Building the Kantorovich potential of three electrons on 10 sites of a triangular lattice

A finite lattice model has three electrons, at most one per site. Along two unit vectors at 60°, the sites are A (0,0), B (2,0), C (0,1), D (1,1), E (2,1), F (3,1), G (0,2), H (1,2), J (0,3), K (1,3):

  A   B
   C D E F
    G H
     J K

The screened pair energy 100 exp(−r/2)/r is rounded to w = 61, 24, 18, 10, 7, 5 at squared distances r² = 1, 3, 4, 7, 9, 13. The mean occupations are ρ = A 0.15, B 0.25, C 0.25, D 0.55, E 0.3, F 0.15, G 0.3, H 0.65, J 0.2, K 0.2. A plan is a mixture of configurations (lists of occupied sites) with these means, and V is the least mean repulsion of any plan. No quantum state with these occupations has less.

The pair energies are
   B  C  D  E  F  G  H  J  K
A 18 61 24 10  5 18 10  7  5
B    24 61 61 24 18 24 10 10
C       61 18  7 61 24 18 10
D          61 18 61 61 24 18
E             61 24 61 18 24
F                10 24 10 18
G                   61 61 24
H                      61 61
J                         61

Given any potential u on the sites, call a configuration's repulsion minus its sum of u its net energy. If c is the lowest of the 120 net energies, averaging gives V ≥ c + Σ u_i ρ_i. Start from the potential of ρ less the one unit of charge nearest the site (its own first), rounded: u = A 22, B 43, C 49, D 94, E 77, F 29, G 79, H 90, J 50, K 36. The lowest is AEG, with c = 52 − 22 − 77 − 79 = −126, so V ≥ −126 + 204.85 = 78.85.

If every lowest configuration has at most k electrons in a set S, but ρ(S) > k, raising u on S by δ gains δ(ρ(S) − k), until a fuller configuration ties. Each step scans many sets for an S with a large gain. It lists the configurations that are lowest, then one that ties with them soonest and its present net energy.
1. S = CDGH has ρ = 1.75 but gets 1 from AEG. CEH has 2 there, at 103 − 49 − 77 − 90 = −113, so δ = 13. Now u = (22, 43, 62, 107, 77, 29, 92, 103, 50, 36), c = −139, V ≥ 88.6.
2. S = BDEJK has ρ = 1.5 but gets at most 1 from AEG, CEH, CFH, DFG. CEJ has 2 there, at 54 − 62 − 77 − 50 = −135, so δ = 4. Now u = (22, 47, 62, 111, 81, 29, 92, 103, 54, 40), c = −143, V ≥ 90.6.
3. S = BDHK has ρ = 1.65 but gets at most 1 from AEG, CEH, CEJ, DEJ, DFG. ADH has 2 there, at 95 − 22 − 111 − 103 = −141, so δ = 2. Now u = (22, 49, 62, 113, 81, 29, 92, 105, 54, 42), c = −145, V ≥ 91.9.
4. S = HJK has ρ = 1.05 but gets at most 1 from ADH, CEH, DEJ, DFG. DHJ has 2 there, at 146 − 113 − 105 − 54 = −126, so δ = 19. Now u = (22, 49, 62, 113, 81, 29, 92, 124, 73, 61), c = −164, V ≥ 92.85.
5. S = BFG has ρ = 0.7 but gets none from ADH, CEH, DEJ, DHJ. BCH has 1 there, at 72 − 49 − 62 − 124 = −163, so δ = 1. Now u = (22, 50, 62, 113, 81, 30, 93, 124, 73, 61), c = −164, V ≥ 93.55.
6. S = ABEFK has ρ = 1.05 but gets at most 1 from ADH, BCH, BGH, CEH, DEJ, DFH, DFJ, DGK, DHJ. EGK has 2 there, at 72 − 81 − 93 − 61 = −163, so δ = 1. Now u = (23, 51, 62, 113, 82, 31, 93, 124, 73, 62), c = −165, V ≥ 93.6.
7. S = HJK has ρ = 1.05 but gets 1 from ADH, BCH, BGH, CEH, DEJ, DFH, DFJ, DGK, EGK. DHJ has 2 there, at 146 − 113 − 124 − 73 = −164, so δ = 1. Now u = (23, 51, 62, 113, 82, 31, 93, 125, 74, 63), c = −166, V ≥ 93.65.

The lowest configurations can now be mixed into ρ, and such a plan attains the bound:
probability | configuration | repulsion | sum of u
0.15 | ADH | 24 + 10 + 61 = 95 | 261
0.15 | BCH | 24 + 24 + 24 = 72 | 238
0.1 | BGH | 18 + 24 + 61 = 103 | 269
0.1 | CEH | 18 + 24 + 61 = 103 | 269
0.1 | DEJ | 61 + 24 + 18 = 103 | 269
0.1 | DFH | 18 + 61 + 24 = 103 | 269
0.1 | DGK | 61 + 18 + 24 = 103 | 269
0.1 | EGK | 24 + 24 + 24 = 72 | 238
0.05 | DFJ | 18 + 24 + 10 = 52 | 218
0.05 | DHJ | 61 + 24 + 61 = 146 | 312
Hence V = 0.15·95 + 0.15·72 + 0.1·103 + 0.1·103 + 0.1·103 + 0.1·103 + 0.1·103 + 0.1·72 + 0.05·52 + 0.05·146 = 93.65, which is 61.78 below the mean field, Σ_{i<j} w_ij ρ_i ρ_j ≈ 155.43. Relative to that 61.78, the gap was 24% initially, 4.9% after step 2, 1.3% after step 4 and 0.081% after step 6.

A state with this density exceeds V by its mean net energy above c. The next configurations are CEJ (2 above), CFH (3 above), DHK (5 above), CHJ (8 above), ADJ (11 above) and BGK (11 above), which ties with four others. So any state with this density, quantum or classical, whose repulsion is at most 93.85 has at least 90% of its probability on the ten lowest ones.